Partition function of an Ising spin glass on a 3×5 patch of the triangular lattice

Spins σ = ±1 on sites a to o have H = −ΣJσσ′ over 30 bonds.
J = 1: ab, ag, ej, gm, io, kl, lm
J = −1: bc, bg, bh, cd, ch, ci, dj, fl, hi, hm, hn, jo, mn, no
J = 3: af, de, di, fg, gl, in
J = −3: fk, gh, ij
Bound ln Z at kT = 4.

Bounds are rounded outwards (lower ones down, upper ones up), and the gaps between them come from the printed numbers.

As a trial state, keep only the tree af, bc, cd, de, di, fg, fk, gh, gl, gm, hi, ij, in, jo. Correlations multiply along it, with t₁ = tanh(1/4) = 0.2449 and t₃ = tanh(3/4) = 0.6351, so the other bonds' J⟨σσ⟩ are: ab via fghidc, t₁³t₃⁴; ag via f, t₃²; bg via cdih, −t₁³t₃²; bh via cdi, t₁³t₃; ch via di, −t₁²t₃; ci via d, t₁t₃; dj via i, t₃²; ej via di, −t₃³; fl via g, −t₃²; hm via g, t₁t₃; hn via i, t₁t₃; io via j, t₁t₃; kl via fg, −t₃³; lm via g, t₁t₃; mn via ghi, −t₁²t₃²; no via ij, −t₁t₃². Gibbs–Bogoliubov adds (5t₁t₃ + t₃² − t₁²t₃ − t₁t₃² − 2t₃³ + t₁³t₃ − t₁²t₃² − t₁³t₃² + t₁³t₃⁴)/T to 15 ln 2 + 9 ln cosh(3/4) + 5 ln cosh(1/4), so ln Z ≥ 13.004. Retuning the tree's correlations gives 13.083, with gm moving most, to 0.49.

If a random tree contains each bond with probability ρ, then H is the mean of tree models with couplings J/ρ, and convexity bounds ln Z from above. With the three trees
ag, bg, ci, de, di, ej, fg, gh, gl, gm, hn, in, io, kl
ab, af, bh, ch, de, dj, fk, fl, gh, hi, hm, ij, in, no
af, bc, cd, de, di, fg, fk, gh, gl, ij, in, jo, lm, mn
equally likely, ln Z ≤ 15 ln 2 + 10 ln cosh(3/4) + 4 ln cosh(9/8) ≤ 15.109. Weighting all spanning trees by Π|J| makes ρ = |J| times the effective resistance: it runs from about 0.27 on fl to about 0.80 on fk. The unrounded values give 15.238.

Any n sites can hold Σρ ≤ n − 1, and within that limit the best ρ evens out |J|/ρ. Taking the densest part each time, and then contracting it, gives the bonds among a, f, g, k, l, with Σ|J| = 15 for four tree bonds; then the bonds among d, e, i, j, with Σ|J| = 11 for three tree bonds; then ab, bc, bg, bh, cd, ch, ci, gh, gm, hi, hm, hn, in, lm, mn, with Σ|J| = 19 for six tree bonds; then io, jo, no, with Σ|J| = 3 for one tree bond. So ln Z ≤ 15 ln 2 + 4 ln cosh(15/16) + 3 ln cosh(11/12) + 6 ln cosh(19/24) + ln cosh(3/4) ≤ 15.031, whatever the signs.

Splitting Z by the relative signs of some spins merges them into one, which feels the sum of their fields. Each line bounds one branch's ln Z with its own best ρ, after any constant ΣJσσ′/T among the merged spins.
f = l: field 3a + 6g − 2k + m; −1/4 + 14 ln 2 + ln cosh(3/2) + ln cosh(1) + 3 ln cosh(11/12) + 6 ln cosh(19/24) + ln cosh(3/4) + ln cosh(1/2) ≤ 13.949
f = −l: field 3a − 4k − m; 1/4 + 14 ln 2 + ln cosh(1) + 3 ln cosh(11/12) + 4 ln cosh(3/4) + 5 ln cosh(7/10) ≤ 13.673
f = l = g: field 4a − b − 3h − 2k + 2m; 5/4 + 13 ln 2 + ln cosh(1) + 3 ln cosh(11/12) + 6 ln cosh(19/24) + ln cosh(3/4) + ln cosh(1/2) ≤ 13.9001
f = l = −g: field 2a + b + 3h − 2k; −7/4 + 13 ln 2 + 3 ln cosh(11/12) + 3 ln cosh(3/4) + 4 ln cosh(11/16) + 2 ln cosh(1/2) ≤ 10.2706
f = −l = g: field 4a − b − 3h − 4k; 1/4 + 13 ln 2 + 2 ln cosh(1) + 3 ln cosh(11/12) + 6 ln cosh(3/4) + ln cosh(1/2) ≤ 12.9137
f = −l = −g: field 2a + b + 3h − 4k − 2m; 1/4 + 13 ln 2 + ln cosh(1) + 3 ln cosh(11/12) + 8 ln cosh(3/4) ≤ 12.8764
The table sums Z over these branches and those of further splits, giving each its own retuned tree for the lower bound. The spins are picked greedily for the upper bound, in an untimed search. Gaps are relative to ln Z − 15 ln 2, which by enumeration is 2.909.
spins merged | ln Z ≥ | ln Z ≤ | gap | time
fl | 13.111 | 14.514 | 48% | 0.2 s
flg | 13.159 | 14.465 | 45% | 0.3 s
flgh | 13.185 | 14.186 | 34% | 0.5 s
flghi | 13.222 | 14.018 | 27% | 0.8 s
flghin | 13.253 | 13.700 | 15% | 1 s
flghine | 13.268 | 13.417 | 5.1% | 2 s
flghineb | 13.290 | 13.355 | 2.2% | 4 s

Of 16 rings of 3 bonds, abg, bch, bgh, chi, dej, fgl, hmn and ino are frustrated; of 18 rings of 4 bonds, 12 are frustrated. Enumeration gives the levels −34 (×2), −32 (×6), −30 (×24), −28 (×46), … and ln Z = 13.306. Bethe's choice ρ = 1 gives 13.371, which the bounds already show to be too high. At other temperatures, without branching, ln Z is bounded as follows.
T | tree ≥ | exact | reweighted ≤
16 | 10.56 | 10.60 | 10.72
8 | 11.09 | 11.19 | 11.66
2 | 19.40 | 19.65 | 25.16
1 | 35.17 | 35.23 | 48.72